Cutting a 12-site piece of the triangular lattice into fragments: lower bounds in the Hubbard model

The sites, with one orbital each, lie on a triangular grid:

 1   2
   3   4   5   6
     7   8   9
  10  11
    12

The 21 nearest-neighbour bonds are 1–2–3–4–5–6, 7–8–9, 10–11–12, 1–3, 2–4, 3–7, 4–7, 4–8, 5–8, 5–9, 6–9, 7–10, 7–11, 8–11 and 10–12. The Hamiltonian is H = −t Σ hᵢⱼ + U Σ nᵢ↑nᵢ↓, where hᵢⱼ = Σσ (c†ᵢσ cⱼσ + h.c.) hops along a bond. Here t = 1 and U = 12, so energies are in units of t.

We bound E₀, the lowest energy of this finite lattice model with six electrons, using interacting pieces of at most six sites.

Bounds are rounded outwards (lower ones down, upper ones up), unless marked “about”. Gaps and percentages come from the printed numbers.

From above, the best determinant found, which breaks spin symmetry with |n↑ − n↓| up to 0.68, gives −9.920 and a Lanczos vector of spin 0 over 48,400 determinants gives E₀ ≤ −13.336, with a hopping energy of −14.7. For a lower bound, put xᵢ = nᵢ − 1 and qᵢ = xᵢ²/2. Since Σxᵢ = −6, the on-site terms equal 12Σqᵢ − 36, and any multiple μ(Σxᵢ + 6) can be subtracted. If H is cut into pieces, E₀ is at least the sum of their lowest eigenvalues, each taken over all electron numbers N and spins S (Anderson's bound).

Start with the triangles. Each term is shared equally among those of the 10 pieces that contain it. Here μ = −7.2, which leaves a constant of 7.2. Like pieces share a row.

piece | how many | N, S | energy ≥
−(h₁₂ + h₁₃) − 0.5h₂₃ + 12q₁ + 6q₂ + 4q₃ + 7.2x₁ + 3.6x₂ + 2.4x₃ | 3 | 1, 1/2 | −3.140
−0.5(h₂₃ + h₃₄) − h₂₄ + 6q₂ + 4q₃ + 3q₄ + 3.6x₂ + 2.4x₃ + 1.8x₄ | 3 | 2, 0 | −2.392
−0.5(h₃₄ + h₄₇) − h₃₇ + 4q₃ + 3(q₄ + q₇) + 2.4x₃ + 1.8(x₄ + x₇) | 3 | 2, 0 | −2.351
−0.5(h₄₇ + h₄₈ + h₇₈) + 3(q₄ + q₇ + q₈) + 1.8(x₄ + x₇ + x₈) | 1 | 2, 0 | −1.750

So E₀ ≥ 7.2 − 3×3.140 − 3×2.392 − 3×2.351 − 1.750 = −18.199. The pieces' ground states disagree: ⟨h₂₃⟩ is 0.69 in {1, 2, 3} but 1.03 in {2, 3, 4} (the symmetry-averaged trial state has 0.86), and ⟨q₂⟩ is 0.222 in {2, 3, 4} but 0.344 in {1, 2, 3} (the trial state has 0.247). Moving a little of a term to the piece where it contributes the higher energy raises the sum.

The next table tunes the shares, then adds a free-electron piece that spans the whole graph (its minimum is −Σ|one-electron levels|), and then lets overlapping pieces trade terms Sᵢ·Sⱼ, xᵢxⱼ and longer hops that cancel in the sum. Each entry has its own tuned μ. A piece that lies inside a larger one is dropped.

pieces | how many | sites in each | equal | tuned | free piece | trades | gap/hopping energy | seconds
bonds | 21 | 2 | −21.02 | −21.01 | −17.08 | −17.08 | 25% | 1
stars (a site and its neighbours) | 6 | 5–6 | −14.92 | −14.19 | −14.19 | −13.98 | 4.4% | 3.2
connected triples | 40 | 3 | −19.04 | −17.69 | −15.82 | −14.80 | 10% | 2.9
triangles | 10 | 3 | −18.20 | −17.70 | −15.82 | −15.82 | 17% | 0.8
connected sets of four | 81 | 4 | −18.51 | −16.89 | −15.71 | −14.33 | 6.8% | 27
fused triangles (joined in pairs where they share a bond) | 9 | 4 | −17.27 | −16.93 | −15.71 | −14.74 | 9.6% | 0.6

For the stars, the three steps remove 46%, 0% and 13% of the equal shares' gap. Without the free piece, the tuned bonds, connected triples and triangles do worse than simply dropping U, which gives about −17.21.

Here is a whole certificate on the stars, with the shares from the column “tuned” rounded. Here μ = −6. Copies are images under the symmetries of H. A piece's slack is its mean in the symmetry-averaged trial state less its bound.

piece | copies | N, S | energy ≥ | slack
−(h₁₂ + h₁₃ + h₂₃) − 0.45h₂₄ − 0.35h₃₄ − 0.65h₃₇ − 0.15h₄₇ + 12q₁ + 10.45q₂ + 9.55q₃ + 2.15q₄ + 1.35q₇ + 6x₁ + 5.25x₂ + 4.85x₃ + 0.7x₄ + 0.6x₇ | 3 | 3, 1/2 | −3.040 | 0.113
−0.55h₂₄ − 0.6h₃₄ − 0.35h₄₅ − 0.4(h₄₇ + h₄₈) − 0.05(h₅₈ + h₇₈) + 1.55q₂ + 1.7q₃ + 6.3q₄ + 0.75q₅ + 0.95q₇ + 1.25q₈ + 0.75x₂ + 0.8x₃ + 3.75x₄ + 0.35x₅ + 0.4x₇ + 0.55x₈ | 3 | 3, 1/2 | −1.713 | 0.195

So E₀ ≥ −3×3.040 − 3×1.713 = −14.259. The slacks of all copies add up to 0.924, which is this certificate's gap up to rounding, and 63% of that lies in the piece on {2, 3, 4, 5, 7, 8} and its images. The best entry in the table of all the cuts gives −13.98 ≤ E₀ ≤ −13.336.